Error bounds on the N3–C5 spin correlation in sydnone

Sydnone, C₂H₂N₂O₂, is the planar ring O–N–NH–CH–C(O), numbered 1 to 5 in that order, with O6 on C5. The ring atoms lie on a circle in the yz plane, with z pointing from its centre to O1 and numbers increasing from +z towards +y, and outside bonds are radial. It has O1–N2 = 1.35, N2–N3 = 1.29, N3–C4 = 1.34, C4–C5 = 1.45, C5–O1 = 1.41, C5–O6 = 1.20, N–H = 1.01 and C–H = 1.09 Å. Ĥ is the Coulomb Hamiltonian of 8 π electrons (36 more are frozen) in 6 orbitals: π₁² π₂² π₃² π₄² of Hartree–Fock (RHF) in cc-pVDZ, and the 2 virtual π combinations closest to the STO-3G space. Its rounded integrals define a finite-basis problem, not the continuum one. Energies are in mEh, with totals counted from E(RHF) = −335.411 Eh. The Fock levels are π₁ −725 (32% on O1), π₂ −573 (38% on N3), π₃ −521 (41% on O6), π₄ −320 (42% on C4), π₅ 133 (35% on N2) and π₆ 311 (52% on C5). Percentages are uncertified weights of orbitals on atoms and, below, of vectors in excitations i → a of the RHF determinant (only the largest are listed).

ψ is the lowest of 105 ¹A′ states (in Cs), and A is the N3–C5 spin correlation, the scalar product of the π spins on the two atoms. Operators are projected on these states. Atomic orbitals are the valence STO-3G functions, projected on the active orbitals and Löwdin-orthogonalized. Enclose ⟨A⟩ in ψ from the means E, a and standard deviations σ, Δ of Ĥ, A in trial states φ: Ritz vectors in the Hartree–Fock determinant's Krylov spaces. A sharp floor under the second level may be used. Bounds are rounded outwards. Widths are taken from the printed bounds; other table entries, intermediate steps and diagnostics use unrounded values.

As an exception, ratios quoted in the text come from the printed numbers. Bounds on sin θ are rounded up, and the worst-case cos θ down.

On the ¹A′ states, verified factorizations give A₋ = −0.75 ≤ A ≤ A₊ = 0.25. The determinant's Δ² = 0.202² is 18% π₂² → π₅ π₆, 15% π₂ π₃ → π₅ π₆ and 14% π₁ π₃ → π₅ π₆, and its σ² = 233² is 18% π₄² → π₅², 10% π₂² → π₅² and 10% π₃² → π₆². The second ¹A′ level (72% π₄ → π₅), rounded down, is β = 187. A verified Cholesky factorization of Ĥ − β plus a rank-one term proves that only ψ lies below it (this step needs the whole matrix, and is not timed below).

Write ψ = φ cos θ + χ sin θ, with χ ⊥ φ. Any admixture of levels above β adds to the spread of φ's energy, so (Temple, Eckart) tan θ ≤ σ/(β − E), which for Krylov 2 is 87.52/(187 + 54.3): at worst, sin θ = 0.3410 and cos θ = 0.9400. If B ⪰ 0 has mean b in φ, Cauchy–Schwarz gives ⟨B⟩ ≥ ⟨ψ|B|φ⟩²/b ≥ (b cos θ − Δ sin θ)²/b for a positive bracket (Weinhold). Here a = 0.010 and Δ = 0.2290. For B = A + 0.75 the bracket is 0.760×0.9400 − 0.2290×0.3410 = 0.636, so ⟨A⟩ ≥ −0.75 + 0.636²/0.760 ≈ −0.22. For B = 0.25 − A the bracket is 0.240×0.9400 − 0.2290×0.3410 = 0.148, so ⟨A⟩ ≤ 0.25 − 0.148²/0.240 ≈ 0.16.

The same steps for each trial state, with the milliseconds taken to find it, give:
φ | dimension | ms | E | σ | a | Δ | sin θ ≤ | lower | upper
RHF | 1 | <0.1 | 0.0 | 233 | −6×10⁻⁶ | 0.202 | 0.780 | −0.62 | A₊
Krylov 2 | 2 | 0.2 | −54.3 | 87.5 | 0.010 | 0.229 | 0.341 | −0.22 | 0.16
Krylov 4 | 4 | 0.3 | −62.1 | 26.7 | 0.012 | 0.225 | 0.107 | −0.05 | 0.07
Krylov 6 | 6 | 0.3 | −62.7 | 7.67 | 0.010 | 0.223 | 0.0307 | −0.005 | 0.024
Krylov 8 | 8 | 0.4 | −62.8 | 2.61 | 0.0097 | 0.223 | 0.0105 | 0.0049 | 0.0144
Krylov 12 | 12 | 0.5 | −62.8 | 0.179 | 0.00982 | 0.223 | 0.000717 | 0.00950 | 0.01015
Krylov 16 | 16 | 0.7 | −62.8 | 0.00947 | 0.009822 | 0.223 | 3.80×10⁻⁵ | 0.009804 | 0.009839

The RHF value, −0.0000061, is first excluded by Krylov 8, and Krylov 16 proves that correlation in this space raises ⟨A⟩ by 0.009810 to 0.009846. ⟨A⟩ is positive, as Krylov 8 is the first to prove; RHF has it wrong. The width at Krylov 16 is 0.36% of 0.00983, the distance from RHF's −0.00001 to the uncertified true 0.00982.

Diagonalization (uncertified) gives E₀ = −62.81 and ⟨A⟩ = 0.0098220, and locates the slack. For some of the trial states, the table compares the bound on sin θ that an exact E₀ would allow with the true value, and then shows what the error χ is made of and how much it changes ⟨A⟩:
φ | E − E₀ | Eckart's √((E − E₀)/(β − E₀)) | true sin θ | χ | unsigned cosine of χ and (A − a)φ | linear term, sin 2θ ⟨χ, Aφ⟩ | ⟨A⟩ − a
Krylov 2 | 8.5 | 0.19 | 0.12 | 73% doubles | 0.0087 | 0.00047 | −0.00011
Krylov 4 | 0.74 | 0.055 | 0.039 | 50% doubles | 0.14 | −0.0024 | −0.0025
Krylov 6 | 0.079 | 0.018 | 0.014 | 67% singles | 0.066 | −0.00042 | −0.00042
Krylov 8 | 0.0097 | 0.0063 | 0.0052 | 79% singles | 0.050 | 0.00012 | 0.00012
Krylov 12 | 3.2×10⁻⁵ | 0.00036 | 0.00023 | 62% singles | 0.029 | −2.9×10⁻⁶ | −2.9×10⁻⁶

At Krylov 4, the bound on sin θ is 2.7 times the truth: it allows for an error only 250 above E₀, while the root-mean-square excitation is 677.

With Krylov 16's sin θ ≤ 3.80×10⁻⁵, the same quantity at some other places is bounded too:
place | range | RHF | a | Δ | lower | upper
O1–N2 | [−0.75, 0.25] | −0.0423 | −0.035729 | 0.187 | −0.035744 | −0.035715
N2–N3 | [−0.75, 0.25] | −0.1692 | −0.204602 | 0.337 | −0.204628 | −0.204576
N3–C4 | [−0.75, 0.25] | −0.1386 | −0.156223 | 0.322 | −0.156248 | −0.156199
C4–C5 | [−0.75, 0.25] | −0.0852 | −0.095183 | 0.323 | −0.095208 | −0.095158
C5–O1 | [−0.75, 0.25] | −0.0618 | −0.065044 | 0.233 | −0.065062 | −0.065026
C5–O6 | [−0.75, 0.25] | −0.202 | −0.268791 | 0.361 | −0.268819 | −0.268763
O1–N3 | [−0.75, 0.25] | −0.0272 | −0.038386 | 0.199 | −0.038402 | −0.038370

This proves the order C5–O6 < N2–N3 < N3–C4 < C4–C5 < C5–O1 < O1–N3 < O1–N2 < N3–C5, whereas RHF puts O1–N3 above O1–N2.